Adding strictly correlated electrons to 7 sites of a triangular lattice

A finite lattice model has any number of electrons, at most one per site. Along two unit vectors at 60°, the sites are A (1,0), B (0,1), C (1,1), D (4,0), E (5,0), F (5,1), G (4,2):

   A     D E
  B C       F
           G

The Coulomb pair energy 36/r is rounded to w = 36, 21, 18, 14, 12, 10, 9, 8, 8, 7 at squared distances r² = 1, 3, 4, 7, 9, 13, 16, 19, 21, 25. For 0 ≤ x ≤ 0.9 the mean occupations are ρ = A x, B x, C 0.1 + x, D 0.6, E 0.7, F 0.8, G 0.9. A plan is a mixture of configurations (lists of occupied sites) with these means, and V(x) is the least mean repulsion of any plan.

The pair energies are
   B  C  D  E  F  G
A 36 36 12  9  8  8
B    36 10  8  7  8
C       14 10  9 10
D          36 21 18
E             36 21
F                36

Lower bounds. For a potential u on the sites, let c be the least of repulsion minus summed u over the 128 configurations. Averaging over a plan gives V(x) ≥ c + Σ u_i ρ_i(x), a line of slope u_A + u_B + u_C. Each u below is optimal at the stated x, and a configuration that attains c is in brackets.
1. At x = 0, u = (25, 23, 29, 67, 85, 85, 67) has c = 118 − 262 = −144 (AEFG) and Σuρ = 230.9 + 77x, so V ≥ 86.9 + 77x.
2. At x = 0.9, u = (101, 98, 106, 93, 102, 99, 83) has c = 288 − 599 = −311 (ABCDEF) and Σuρ = 291.7 + 305x, so V ≥ −19.3 + 305x.
3. Lines 1 and 2 cross at x ≈ 0.47, where u = (64, 61, 69, 82, 93, 92, 75) has c = 164 − 374 = −210 (ABDFG) and Σuρ = 262.3 + 194x, so V ≥ 52.3 + 194x.
4. Lines 1 and 3 cross at x ≈ 0.30, where u = (29, 26, 33, 70, 85, 84, 67) has c = 104 − 251 = −147 (ADEG) and Σuρ = 232.3 + 88x, so V ≥ 85.3 + 88x.
5. Lines 2 and 3 cross at x ≈ 0.65, where u = (97, 95, 102, 89, 101, 99, 83) has c = 278 − 577 = −299 (ABCEFG) and Σuρ = 288.2 + 294x, so V ≥ −10.8 + 294x.
6. Lines 1 and 4 cross at x ≈ 0.15, where u = (27, 25, 31, 69, 85, 85, 67) has c = 118 − 264 = −146 (AEFG) and Σuρ = 232.3 + 83x, so V ≥ 86.3 + 83x.
7. Lines 3 and 4 cross at x ≈ 0.31, where u = (61, 58, 66, 79, 93, 92, 75) has c = 183 − 387 = −204 (ACEFG) and Σuρ = 260.2 + 185x, so V ≥ 56.2 + 185x.
8. Lines 3 and 5 cross at x ≈ 0.63, where u = (65, 63, 70, 81, 93, 91, 75) has c = 166 − 377 = −211 (ABDEG) and Σuρ = 261 + 198x, so V ≥ 50 + 198x.
9. Lines 2 and 5 cross at x ≈ 0.77, where u = (100, 97, 105, 92, 101, 99, 83) has c = 269 − 576 = −307 (ABCDFG) and Σuρ = 290.3 + 302x, so V ≥ −16.7 + 302x.
10. Lines 4 and 6 cross at x = 0.2, where u = (28, 25, 32, 70, 85, 85, 67) has c = 103 − 250 = −147 (ADFG) and Σuρ = 233 + 85x, so V ≥ 86 + 85x.
11. Lines 3 and 8 cross at x ≈ 0.58, where u = (65, 62, 70, 82, 93, 91, 75) has c = 166 − 377 = −211 (ABDEG) and Σuρ = 261.6 + 197x, so V ≥ 50.6 + 197x.
12. Lines 5 and 9 cross at x ≈ 0.74, where u = (98, 95, 103, 90, 101, 99, 83) has c = 278 − 579 = −301 (ABCEFG) and Σuρ = 288.9 + 296x, so V ≥ −12.1 + 296x.

Upper bounds. At both ends, and wherever the highest line changes, a plan attains it:
x = 0: 0.3 DFG + 0.3 EFG + 0.2 DEG + 0.1 CEFG + 0.1 DEF costs 0.3·75 + 0.3·93 + 0.2·75 + 0.1·122 + 0.1·93 = 86.9.
Lines 1 and 6, x = 0.6/6 = 0.1: 0.3 DFG + 0.2 CEFG + 0.2 DEG + 0.1 AEFG + 0.1 BEFG + 0.1 DEF costs 0.3·75 + 0.2·122 + 0.2·75 + 0.1·118 + 0.1·116 + 0.1·93 = 94.6.
Lines 6 and 10, x = 0.3/2 = 0.15: 0.25 CEFG + 0.2 DEG + 0.15 AEFG + 0.15 BDFG + 0.15 DFG + 0.1 DEF costs 0.25·122 + 0.2·75 + 0.15·118 + 0.15·100 + 0.15·75 + 0.1·93 = 98.75.
Lines 10 and 4, x = 0.7/3 = 7/30: 1/3 CEFG + 0.2 DEG + 1/6 ADFG + 2/15 BDFG + 0.1 BDEF + 1/15 AEFG costs (1/3)·122 + 0.2·75 + (1/6)·103 + (2/15)·100 + 0.1·118 + (1/15)·118 = 635/6.
Lines 4 and 7, x = 29.1/97 = 0.3: 0.4 CEFG + 0.2 ADEG + 0.2 BDFG + 0.1 ADFG + 0.1 BDEF costs 0.4·122 + 0.2·104 + 0.2·100 + 0.1·103 + 0.1·118 = 111.7.
Lines 7 and 3, x = 3.9/9 = 13/30: 0.4 ACEFG + 0.3 BDFG + 2/15 BDEG + 0.1 CDEF + 1/30 ADEG + 1/30 CDEG costs 0.4·183 + 0.3·100 + (2/15)·101 + 0.1·126 + (1/30)·104 + (1/30)·109 = 4091/30.
Lines 3 and 11, x = 1.7/3 = 17/30: 0.4 ACEFG + 1/6 BCDFG + 1/6 BDEG + 2/15 ABDFG + 0.1 BCDEF + 1/30 ADEG costs 0.4·183 + (1/6)·169 + (1/6)·101 + (2/15)·164 + 0.1·187 + (1/30)·104 = 4867/30.
Lines 11 and 8, x = 0.6: 0.4 ACEFG + 0.2 BCDFG + 0.1 ABDEG + 0.1 ABDFG + 0.1 BCDEF + 0.1 BDEG costs 0.4·183 + 0.2·169 + 0.1·166 + 0.1·164 + 0.1·187 + 0.1·101 = 168.8.
Lines 8 and 5, x = 60.8/96 = 19/30: 11/30 ACEFG + 7/30 BCDFG + 0.2 ABDEG + 0.1 BCDEF + 1/15 ABDFG + 1/30 BCEFG costs (11/30)·183 + (7/30)·169 + 0.2·166 + 0.1·187 + (1/15)·164 + (1/30)·181 = 175.4.
Lines 5 and 12, x = 1.3/2 = 0.65: 0.35 ACEFG + 0.25 BCDFG + 0.2 ABDEG + 0.1 BCDEF + 0.05 ABCEFG + 0.05 ABDFG costs 0.35·183 + 0.25·169 + 0.2·166 + 0.1·187 + 0.05·278 + 0.05·164 = 180.3.
Lines 12 and 9, x = 4.6/6 = 23/30: 0.4 ABCEFG + 7/30 ACDFG + 2/15 ABDEG + 0.1 BCDEF + 1/15 BCDEG + 1/15 BCDFG costs 0.4·278 + (7/30)·172 + (2/15)·166 + 0.1·187 + (1/15)·171 + (1/15)·169 = 1289/6.
Lines 9 and 2, x = 2.6/3 = 13/15: 0.4 ABCEFG + 0.3 ABCDFG + 2/15 ACDEG + 0.1 BCDEF + 1/30 ABDEG + 1/30 BCDEG costs 0.4·278 + 0.3·269 + (2/15)·174 + 0.1·187 + (1/30)·166 + (1/30)·171 = 7351/30.
x = 0.9: 0.4 ABCEFG + 0.3 ABCDFG + 0.1 ABCDEF + 0.1 ACDEG + 0.1 BCDEG costs 0.4·278 + 0.3·269 + 0.1·288 + 0.1·174 + 0.1·171 = 255.2.
Mixing neighbouring plans attains it in between, so V is exact throughout. Its greatest sag below its end-to-end chord is 31.57, and relative to that the largest gap was 63% with 2 lines, 5.2% with 3, 4.4% with 4, 3.5% with 5 or 6, 0.89% with 7 or 8 and 0.55% with 9 to 11.

At a kink two potentials are optimal, so their difference stops a combination of counts n from fluctuating:
x | slope | in every optimal plan
0.1 | 77 → 83 | n(ABCD) = 1
0.15 | 83 → 85 | n(ACD) = 1
7/30 | 85 → 88 | n(ABC) − n(F) = 0
0.3 | 88 → 185 | 33n(C) + 32n(AB) + 9n(D) + 8n(EFG) = 57, and also n(CD) = 1
13/30 | 185 → 194 | n(ABCD) = 2
17/30 | 194 → 197 | n(ABC) − n(F) = 1
0.6 | 197 → 198 | n(B) − n(D) = 0
19/30 | 198 → 294 | 4n(ABC) + n(DEFG) = 11
0.65 | 294 → 296 | n(ACD) = 2
23/30 | 296 → 302 | n(ABCD) = 3
13/15 | 302 → 305 | n(ABCDE) = 4
For any bias b between 88 and 185, V(x) − bx is least at x = 0.3. Of the slope's overall rise of 228, the kinks where the total number is sharp carry 97 at x = 0.3 (four electrons) and 96 at x = 19/30 (five electrons).